A wire network of eight cells at flux 3/8 per square

· 1 1 · · · ·
· · 2 3 3 4 5
6 7 3 3 8 · ·

Equal digits mark the unit squares of one cell, and thin wires follow the cells' outlines. With f = 3/8 flux quanta per square, bound the lowest eigenvalue λ of (−i d/ds − a)², where a is the vector potential along a wire and junctions are Kirchhoff. In a superconductor, λ sets the Little–Parks shift of Tc.

Bounds are rounded outwards (lower ones down, upper ones up). Percentages come from the printed bounds.

From the picture's lower left corner, the junctions are at A(2, 2), B(3, 2), C(5, 2), D(6, 2), E(1, 1), F(2, 1), G(5, 1), H(6, 1), I(1, 0), J(2, 0), K(4, 0). A ring of length P whose flux is δ from an integer costs at least (2πδ/P)². Share out each wire's kinetic energy among rings:

cells enclosed | wires | P | flux | level | share | share×level ≥
1 | AB AB′ | 6 | 3/4 | π²/144 | 3/4 | 0.0514
2 | AB AF BF | 4 | 3/8 | 9π²/256 | 1/4 | 0.0867
3 | BC BF CG FJ GK′ JK | 10 | 3/2 | π²/100 | 1/2 | 0.0493
4 | CD CG DH GH | 4 | 3/8 | 9π²/256 | 1/4 | 0.0867
5 | DH DH′ | 4 | 3/8 | 9π²/256 | 1/4 | 0.0867
6 | EI EI′ | 4 | 3/8 | 9π²/256 | 1/4 | 0.0867
7 | EF EI FJ IJ | 4 | 3/8 | 9π²/256 | 1/4 | 0.0867
8 | GK GK′ | 4 | 3/8 | 9π²/256 | 1/4 | 0.0867
1, 2, 3 | AB′ AF BC CG FJ GK′ JK | 14 | 21/8 | 9π²/3136 | 1/4 | 0.0070
3, 4, 7, 8 | BC BF CD DH EF EI GH GK IJ JK | 14 | 21/8 | 9π²/3136 | 1/4 | 0.0070

No wire's shares may exceed 1 in all, and each wire collects share×level from every ring through it. The phase θ is for later.

wire | cells beside it | ℓ | θ = 2πf∫x dy | share used | cost per probability
AB | 1, 2 | 1 | 0 | 1 | 0.0514 + 0.0867 = 0.1381
AB′ | 1 | 5 | −3π/2 | 1 | 0.0514 + 0.0070 = 0.0584
AF | 2 | 1 | −3π/2 | 1/2 | 0.0867 + 0.0070 = 0.0937
BC | 3 | 2 | 0 | 1 | 0.0493 + 0.0070 + 0.0070 = 0.0633
BF | 2, 3 | 2 | −9π/4 | 1 | 0.0867 + 0.0493 + 0.0070 = 0.1430
CD | 4 | 1 | 0 | 1/2 | 0.0867 + 0.0070 = 0.0937
CG | 3, 4 | 1 | −15π/4 | 1 | 0.0493 + 0.0867 + 0.0070 = 0.1430
DH | 4, 5 | 1 | −9π/2 | 3/4 | 0.0867 + 0.0867 + 0.0070 = 0.1804
DH′ | 5 | 3 | −21π/4 | 1/4 | 0.0867
EF | 7 | 1 | 0 | 1/2 | 0.0867 + 0.0070 = 0.0937
EI | 6, 7 | 1 | −3π/4 | 3/4 | 0.0867 + 0.0867 + 0.0070 = 0.1804
EI′ | 6 | 3 | 0 | 1/4 | 0.0867
FJ | 3, 7 | 1 | −3π/2 | 1 | 0.0493 + 0.0867 + 0.0070 = 0.1430
GH | 4 | 1 | 0 | 1/2 | 0.0867 + 0.0070 = 0.0937
GK | 8 | 2 | −15π/4 | 1/2 | 0.0867 + 0.0070 = 0.0937
GK′ | 3, 8 | 2 | −3π | 1 | 0.0493 + 0.0867 + 0.0070 = 0.1430
IJ | 7 | 1 | 0 | 1/2 | 0.0867 + 0.0070 = 0.0937
JK | 3 | 2 | 0 | 1 | 0.0493 + 0.0070 + 0.0070 = 0.0633

The cheapest wire bounds the whole, so λ ≥ 0.0584, set by AB′. From above, London's trial state has constant modulus. If its phase winds (1, 0, 2, 0, 0, 0, 0, 0) times around the cells, its loop currents 2πj obey Kirchhoff's equations, with lengths as resistances and winding − flux as the source:

6j₁ − j₂ = 1 − 3/4
−j₁ + 4j₂ − 2j₃ = −3/8
−2j₂ + 10j₃ − j₄ − j₇ − 2j₈ = 2 − 3/2
−j₃ + 4j₄ − j₅ = −3/8
−j₄ + 4j₅ = −3/8
4j₆ − j₇ = −3/8
−j₃ − j₆ + 4j₇ = −3/8
−2j₃ + 4j₈ = −3/8

Thus j ≈ (0.02587, −0.09479, −0.01501, −0.12900, −0.12600, −0.12600, −0.12900, −0.10125), and Σj×(right side) ≈ 0.2637. Times 4π², over the total length 31, this gives λ ≤ 0.3359. The windings (1, 0, 2, 0, 0, 1, 0, 0) give the next-lowest value, 0.3553.

Solving on each wire gives an exact count. The levels below k² number Σ⌊kℓ/π⌋ plus the negative pivots of the Hermitian matrix with diagonal Σ cot kℓ and off-diagonals −Σexp(iθ)/sin kℓ.

Here every kℓ is below π, so only the pivots count.

k | pivots, A to K | count
0.4194 | 3.90, 1.57, 4.23, 3.38, 4.81, 2.04, 3.49, 3.02, 3.53, 1.28, 0.014 | 0
0.4195 | 3.90, 1.57, 4.23, 3.38, 4.81, 2.03, 3.48, 3.02, 3.53, 1.26, −0.036 | 1

The count gives 0.175896 ≤ λ ≤ 0.175981. The rings reach 33% of that upper bound, and London's exceeds it by 91%.

The three methods at this and other fields:

flux f | rings' bound, best shares | λ | London's bound | windings
1/16 | 0.0204 | 0.0359 to 0.0360 | 0.0366 | (0, 0, 0, 0, 0, 0, 0, 0)
1/8 | 0.0380 | 0.0646 to 0.0647 | 0.0663 | (0, 0, 1, 0, 0, 0, 0, 0)
3/16 | 0.0436 | 0.112 to 0.113 | 0.124 | (0, 0, 1, 0, 0, 0, 0, 0)
1/4 | 0.0766 | 0.198 to 0.199 | 0.213 | (1, 0, 1, 0, 0, 0, 0, 0)
3/8 | 0.0619 | 0.175896 to 0.175981 | 0.336 | (1, 0, 2, 0, 0, 0, 0, 0)
1/2 | 0.0808 | 0.159 to 0.160 | 0.418 | (1, 0, 2, 0, 1, 0, 1, 1)